Resonant atoms and molecules on the chain with third neighbours at filling 2

Each site of the infinite chain with third neighbours (short bonds join i to i + 1, and long bonds i to i + 3) holds any number of atoms a and molecules b, with n = n_a + 2n_b. A site has 2 short bonds and 2 long bonds.
H = −Σ_short K_ij − ½ Σ_long K_ij + Σ u_i, with K_ij = a_i†a_j + ½b_i†b_j + h.c. and u = 8n(n − 1) + 16n_b − 4(b†a² + h.c.).
Bound e, the lowest energy per site at mean density ⟨n⟩ = 2.

Bounds and percentage ranges are rounded outwards (lower ends down, upper ends up). Gaps and other percentages come from the printed numbers.

Anderson's bound writes H as a sum of overlapping cluster Hamiltonians h, each at least its lowest level. A chemical potential handles the density: replacing u by v = u − 16n shifts e by −32. Each h conserves N = Σ n, so small N can be diagonalized (levels at or near the minimum are rounded down, to certified floors). For the tail of large N, h is bounded by a sum of one-site floors, since ±K_ij ≤ n_i + n_j, and b†a² + h.c. ≤ 4n_b + ¼n_a(n_a − 1) gives u ≥ −7n + 7n².
A short bond has h = −K₁₂ + (1/3)(v₁ + v₂). For N = 0…4 the lowest levels are 0, −6.333, −11.368, −13.368, −13.4517. For whole n the floor is (7/3)n² − (26/3)n ≥ 3n − 14 on each end, so h ≥ 3N − 28, which is at least −13 from N = 5 on.
A long bond has 1/2 times the h of a short bond.
So e ≥ 32 − 13.4517 − 6.7259 ≥ 11.822.

For the star of bonds around a site, let h be 0.63u − 13.06n at the centre, plus the mean of 0.27u − 5.16n − K over its 2 short neighbours, plus the mean of 0.1u − 1.74n − 0.5K over its 2 long neighbours. For N = 0…13 the lowest levels are 0, −13.118, −17.699, −20.597, −23.075, −24.316, −25.338, −26.186, −26.771, −27.068, −27.1472, −26.86, −26.325, −25.531, and none is below −24.460 from there to N = 16. For whole n the floor is 4.41n² − 18.97n ≥ 2n − 24.3 on the centre, 0.945n² − 4.025n ≥ 2n − 9.57 on each of 2 tips and 0.35n² − 1.47n ≥ 2n − 8.6 on each of 2 tips, so h ≥ 2N − 60.64, which is at least −26.64 from N = 17 on. The stars add up to H with u replaced by u − 19.96n, so e ≥ 39.92 − 27.1472 ≥ 12.772.

Trial states bound e from above. The best Gutzwiller product of one-site states that was found has probabilities P(0), P(1), … ≈ 0.001, 0.131, 0.738, 0.127, 0.003, <0.001, … with |⟨a⟩| = 0.98 and |⟨b⟩| = 0.07. From its unrounded amplitudes, on-site energy 16.3045 and hopping −2.9007 give e ≤ 13.404. Products of clusters of 2 sites, holding 1/2 of the short bonds, give 13.314. Matrix-product states of bond dimension 2, 4, 8 and 12 give 13.197, 13.114, 13.085 and 13.079.

In the table, a cluster's bonds first have equal weights within a class, each with its share of its ends. Then each u, n and bond gets its own weight. The chemical potential is optimized for every entry. Sectors up to the listed N are certified one by one, on symmetric states, which hold the lowest level by Perron–Frobenius. Gaps from the reweighted bounds to 13.079 are relative to T = 2.90, the size of the hopping energy in the matrix-product state.
clusters | sites | N ≤ | states in the largest sector | e ≥ (equal) | e ≥ (reweighted) | gap | seconds
bonds | 2, 2 | 18 | 195 | 11.822 | 11.822 | 43% | 0.3
pairs of adjacent bonds of one class | 3, 3 | 9 | 228 | 12.313 | 12.373 | 24% | 0.3
4-rings | 4, 4 | 12 | 3414 | 12.558 | 12.560 | 18% | 1
4 consecutive sites | 4 | 12 | 3414 | 12.552 | 12.560 | 18% | 0.5
stars | 5 | 18 | 97298 | 12.722 | 12.774 | 11% | 49
5 consecutive sites | 5 | 18 | 174824 | 12.727 | 12.737 | 12% | 79

Once averaged over the lattice's symmetries, a state has the same ⟨n⟩, ⟨u⟩ and ⟨K⟩ throughout each class, and reweighting exploits that. The optimum of the equally weighted stars has these uncertified averages:
part | averages | its best share of the class's u or K
α: 1 site of degree 4 | ⟨n⟩ = 2.00, ⟨u⟩ = 16.13 | 0.64
β: 2 sites of degree 1 | ⟨n⟩ = 2.00, ⟨u⟩ = 15.70 | 0.26
γ: 2 sites of degree 1 | ⟨n⟩ = 2.00, ⟨u⟩ = 15.24 | 0.10
2 short bonds α–β | ⟨K⟩ = 2.20 | 1.00
2 long bonds α–γ | ⟨K⟩ = 1.84 | 1.00
After reweighting, ⟨u⟩ = 15.94 on sites, ⟨K⟩ = 2.18 on short bonds and ⟨K⟩ = 1.98 on long bonds. Leaving the weights of n or of u unoptimized gives 12.738 or 12.722. With all weights free, also making equivalent sites agree on every P(n) up to n = 5 gives 12.777. At the reweighted optimum (12.774) the 5-site cluster has N = 10, and P(n) ≈ 0.001, 0.109, 0.781, 0.107, 0.002, <0.001, … on a site of degree 4, against 0.001, 0.111, 0.778, 0.108, 0.002, <0.001, … in the matrix-product state. Thus 12.777 ≤ e ≤ 13.079, and the Gutzwiller bound is too high by 11% to 22% of T.

With the hopping scaled by s, using reweighted 4-rings:
s | e ≥ | Gutzwiller e ≤
1/4 | 14.108 | 14.203
1/2 | 13.811 | 14.203
3/4 | 13.291 | 14.009
5/4 | 11.667 | 12.599
3/2 | 10.660 | 11.675
2 | 8.435 | 9.607
As e is concave in s, the true hopping energy at s = 1 is at least (8.435 − 13.079)/1 = −4.644 and at most (13.079 − 13.811)/0.5 = −1.464.